A three-state model of the dipole moment μ_z of 1-phenylpyrrole, bounded by hand

1-Phenylpyrrole, C₁₀H₉N, has the SMILES c1ccc(-n2cccc2)cc1, whose order numbers its heavy atoms. It is held planar, with these (y, z) in Å and their images under y → −y: C1 (0, −3.19), C2 (−1.20, −2.48), C3 (−1.21, −1.09), C4 (0, −0.37), N5 (0, 1.05), C6 (1.12, 1.87), C7 (0.71, 3.18). Hydrogens lie on the outer bisectors, with C–H = 1.09 Å. Take the Coulomb Hamiltonian Ĥ of 8 of its 12 valence π electrons (68 electrons in all are frozen) in 8 orbitals: π₃² π₄² π₅² π₆² of Hartree–Fock (RHF) in 6-31G, and the lowest 4 of the 5 virtual π combinations closest to the STO-3G space. A is the dipole moment μ_z, Σqz over all charges q, about the centre of nuclear charge (in D).

Keep only the RHF determinant Φ and the normalized parts π₄² → π₈² of ĤΦ and π₆ → π₇ of AΦ. In that order, rounding defines a finite model. With rows separated by semicolons, the energy above Φ's, in 0.01 Eh, is
H = [0, 8, 0; 8, 66, 0; 0, 0, 33],
and A = −1.217 + 0.1B, with
B = [0, 0, 70; 0, 10, 0; 70, 0, 18].
Enclose ⟨B⟩ in the lowest eigenvector ψ of H, whose eigenvalue is E₀. Bounds are rounded outwards.

The bounds on s² and 2sΔ, and the second proof's energy U, are rounded up before they are used. Widths and the percentage come from the printed numbers.

Without its first row and column, H has Gershgorin discs that start at 66 and 33. By interlacing, its second eigenvalue is at least β = 33. The discs of B give −70 ≤ B ≤ 88. A trial vector with mean energy U and variance σ² is within an angle of ψ whose sine s obeys s² ≤ σ²/(σ² + (β − U)²). If B has mean b and variance Δ² in it, splitting ψ along and across it gives b − 2sΔ − s²(b + 70) ≤ ⟨B⟩ ≤ b + 2sΔ + s²(88 − b).

Φ itself has U = b = 0, σ² = 8² = 64 and Δ² = 70² = 4900. So s² ≤ 64/(64 + 33²) ≈ 0.0556, 2sΔ ≤ 33.1, and ⟨B⟩ lies in [−37, 38].

First-order perturbation theory gives (1, −8/66, 0/33), and 20 times that rounds to v = (20, −2, 0). Then v·v = 404, Hv = (−16, 28, 0) and Bv = (0, −20, 1400), so U = −376/404 ≈ −0.93069, σ² = 1040/404 − U² ≈ 1.7081, b = 40/404 ≈ 0.099 and Δ² = 1960400/404 − b² ≈ 4852. So s² ≤ 1.7081/(1.7081 + 33.931²) ≈ 0.00149, 2sΔ ≤ 5.38, and ⟨B⟩ lies in [−6, 6].

Correcting each entry but the first by its residual over H_ii − U gives (20, −2 − 26.1/66.9, 0/33.9), and 5 times that rounds to v = (100, −12, 0). Then v·v = 10144, Hv = (−96, 8, 0) and Bv = (0, −120, 7000), so U = −9696/10144 ≈ −0.95583596, σ² = 9280/10144 − U² ≈ 0.0012041, b = 1440/10144 ≈ 0.142 and Δ² = 49014400/10144 − b² ≈ 4832. So s² ≤ 0.0012041/(0.0012041 + 33.956²) ≈ 1.05×10⁻⁶, 2sΔ ≤ 0.143, and ⟨B⟩ lies in [−0.01, 0.29].

A second proof needs no gap. If H + λB − L is positive, its mean in ψ gives λ⟨B⟩ ≥ L − E₀ ≥ L − U, with U = −0.95583 from the last v. Each L is just under the lowest eigenvalue of H + λB, found numerically, at the best of 12 round λ of each sign. For λ = 0.001 and L = −0.95586 that matrix is [0.95586, 8, 0.07; 8, 66.96586, 0; 0.07, 0, 33.97386]. Eliminating from the last row up, exactly but shown rounded, leaves [0.955716, 8; 8, 66.96586], and finally 0.955716 − 8²/66.96586 ≈ 5×10⁻⁶. All pivots are positive, so ⟨B⟩ ≥ (−0.95586 + 0.95583)/0.001 = −0.03.

For λ = −0.001 and L = −0.95614 that matrix is [0.95614, 8, −0.07; 8, 66.94614, 0; −0.07, 0, 33.93814]. Eliminating from the last row up, exactly but shown rounded, leaves [0.955996, 8; 8, 66.94614], and finally 0.955996 − 8²/66.94614 ≈ 3×10⁻⁶. All pivots are positive, so ⟨B⟩ ≤ (−0.95614 + 0.95583)/(−0.001) = 0.31.

The first proof's best interval is 1.1 times narrower than the second's. Together they put ⟨B⟩ in [−0.01, 0.29], and this model's ⟨A⟩ in [−1.218, −1.188] D. Diagonalization (uncertified) gives E₀ = −0.95585, a second eigenvalue of 33.0 against β = 33, and ⟨B⟩ = 0.141, of whose size the width is 213%. With all ¹A₁ states of these orbitals, ⟨A⟩ would be −1.12; the bounds cover neither the truncation nor the rounding.